Effective mass along ∇z from the ground state's density, in a face-centred orthorhombic lattice with space group Fdd2

In the infinite continuum, H = −∇² + (∇²√ρ)/√ρ has ground state √ρ, where

ρ = 1 + 0.4 C₁ + 0.4 C₂
C₁ = cos(x + y) cos z + cos(x − y) sin z
C₂ = cos 2x cos 2z

The coordinates are the phases of the reciprocal basis vectors, in which ∇² = ∂x² + 1.5∂y² + 0.5∂z². For small k along ∇z the lowest band is φ|k|². Bound φ = m/m*, which is also a mean-field condensate's superfluid fraction at this density.

Bounds are rounded outwards (lower ones down, upper ones up). Percentages come from the printed numbers.

For periodic u, the state √ρ exp(iκ(z + u)) has energy κ²J, where J = ⟨ρ|∇(z + u)|²⟩ is a mean over the cell. The best u is exact to order κ², so φ = min J/0.5. Subdividing the cell proves 0.16 ≤ ρ ≤ 1.84, so φ ≥ 0.16. By Cauchy–Schwarz, any conserved current also gives a lower bound. A uniform one gives φ ≥ 1/⟨1/ρ⟩ ≥ 0.84, and straight streamlines (Leggett) the mean of each line's harmonic mean, φ ≥ 0.85. At fixed z, ρ averages to 1, so no u(z) improves on φ ≤ 1.

Any u has a residual r = ∇·ρ∇(z + u), and correcting it would lower J by exactly ⟨r (−∇·ρ∇)⁻¹ r⟩. Replacing ρ there by its extremes puts the minimum between J − R/0.16 and J − R/1.84, where R = ⟨r (−∇²)⁻¹ r⟩. These eleven waves are needed, with −∇²f = tf:

wave | t | mean square
f₁ = cos(x + y) sin z − cos(x − y) cos z | 3 | 1/2
f₂ = cos 2x sin 2z | 6 | 1/4
f₃ = cos(x + y) cos z + cos(x − y) sin z | 3 | 1/2
f₄ = cos 2x cos 2z | 6 | 1/4
f₅ = cos(x + y) cos 3z − cos(x − y) sin 3z | 7 | 1/2
f₆ = cos 2y cos 2z | 8 | 1/4
f₇ = sin 4z | 8 | 1/2
f₈ = cos(3x + y) sin z + cos(3x − y) cos z | 11 | 1/2
f₉ = sin 2x sin 2y sin 2z | 12 | 1/8
f₁₀ = cos(3x + y) sin 3z − cos(3x − y) cos 3z | 15 | 1/2
f₁₁ = cos 4x sin 4z | 24 | 1/4

∇z·∇C₁ = −0.5 f₁ and ∇z·∇C₂ = −f₂. So u = 0 has r = −0.2 f₁ − 0.4 f₂ and R = 0.2²×(1/2)/3 + 0.4²×(1/4)/6 ≈ 0.01333, giving 0.833 ≤ φ ≤ 0.986, which gains nothing from below. Next vary u in f₁ and f₂.

−∇·(C₁∇f₁) = −(3/2) f₄ − 2 f₆ − 3 f₉
−∇·(C₂∇f₁) = −(1/2) f₅ − f₈ + (3/2) f₁₀
−∇·(C₁∇f₂) = (3/4) f₃ − (5/4) f₅ + (7/4) f₈ + (9/4) f₁₀
−∇·(C₂∇f₂) = f₇ + 3 f₁₁

With coefficients c₁ and c₂, J = 0.5 + 0.2 c₁ + 0.2 c₂ + 1.5 c₁² + 1.5 c₂². Near its minimum, u = −0.067 f₁ − 0.067 f₂ has J ≈ 0.4867 and
r = 0.001 f₁ + 0.002 f₂ + 0.0201 f₃ − 0.0402 f₄ − 0.0469 f₅ − 0.0536 f₆ + 0.0268 f₇ + 0.0201 f₈ − 0.0804 f₉ + 0.1005 f₁₀ + 0.0804 f₁₁.
Then R ≈ 0.000916 (its largest parts being 37% from f₁₀, 17% from f₅ and 9.8% from f₆), so 0.961 ≤ φ ≤ 0.973. The best u has the symmetry of ∇z·∇ρ, and all such waves up to a cutoff give:

symmetrized waves in u | J/0.5 ≤ | φ ≥ | φ ≤ | width/(1 − φ) | time
4 with t ≤ 6 | 0.9731 | 0.9631 | 0.9723 | 32% | 1 ms
10 with t ≤ 8 | 0.9725 | 0.9656 | 0.9719 | 22% | 1 ms
24 with t ≤ 18 | 0.9715 | 0.9698 | 0.9713 | 5.2% | 1 ms
55 with t ≤ 30 | 0.97116 | 0.97085 | 0.97113 | 0.97% | 2 ms
123 with t ≤ 54 | 0.971090 | 0.971056 | 0.971087 | 0.11% | 2 ms
274 with t ≤ 92 | 0.9710824 | 0.9710787 | 0.9710821 | 0.012% | 7 ms
517 with t ≤ 142 | 0.97108151 | 0.97108117 | 0.97108148 | 0.0011% | 20 ms

So 1.02977970 ≤ m*/m ≤ 1.02978004. Second order in ρ − 1 gives 1 − 0.01333/0.5, which is provably too high, by about 7.8% of 1 − φ. Along ∇x, φ lies in [0.9411, 0.9412], so that direction is heavier. Along ∇y, φ lies in [0.9573, 0.9574], so that direction is heavier.

Changing the modulation gives:

ρ | second order | certified φ
1 + 0.2 C₁ + 0.2 C₂ | 0.9933 | [0.9932, 0.9933]
1 + 0.4 C₂ | 0.9867 | [0.9864, 0.9865]
1 + 0.4 C₁ | 0.9867 | [0.9861, 0.9862]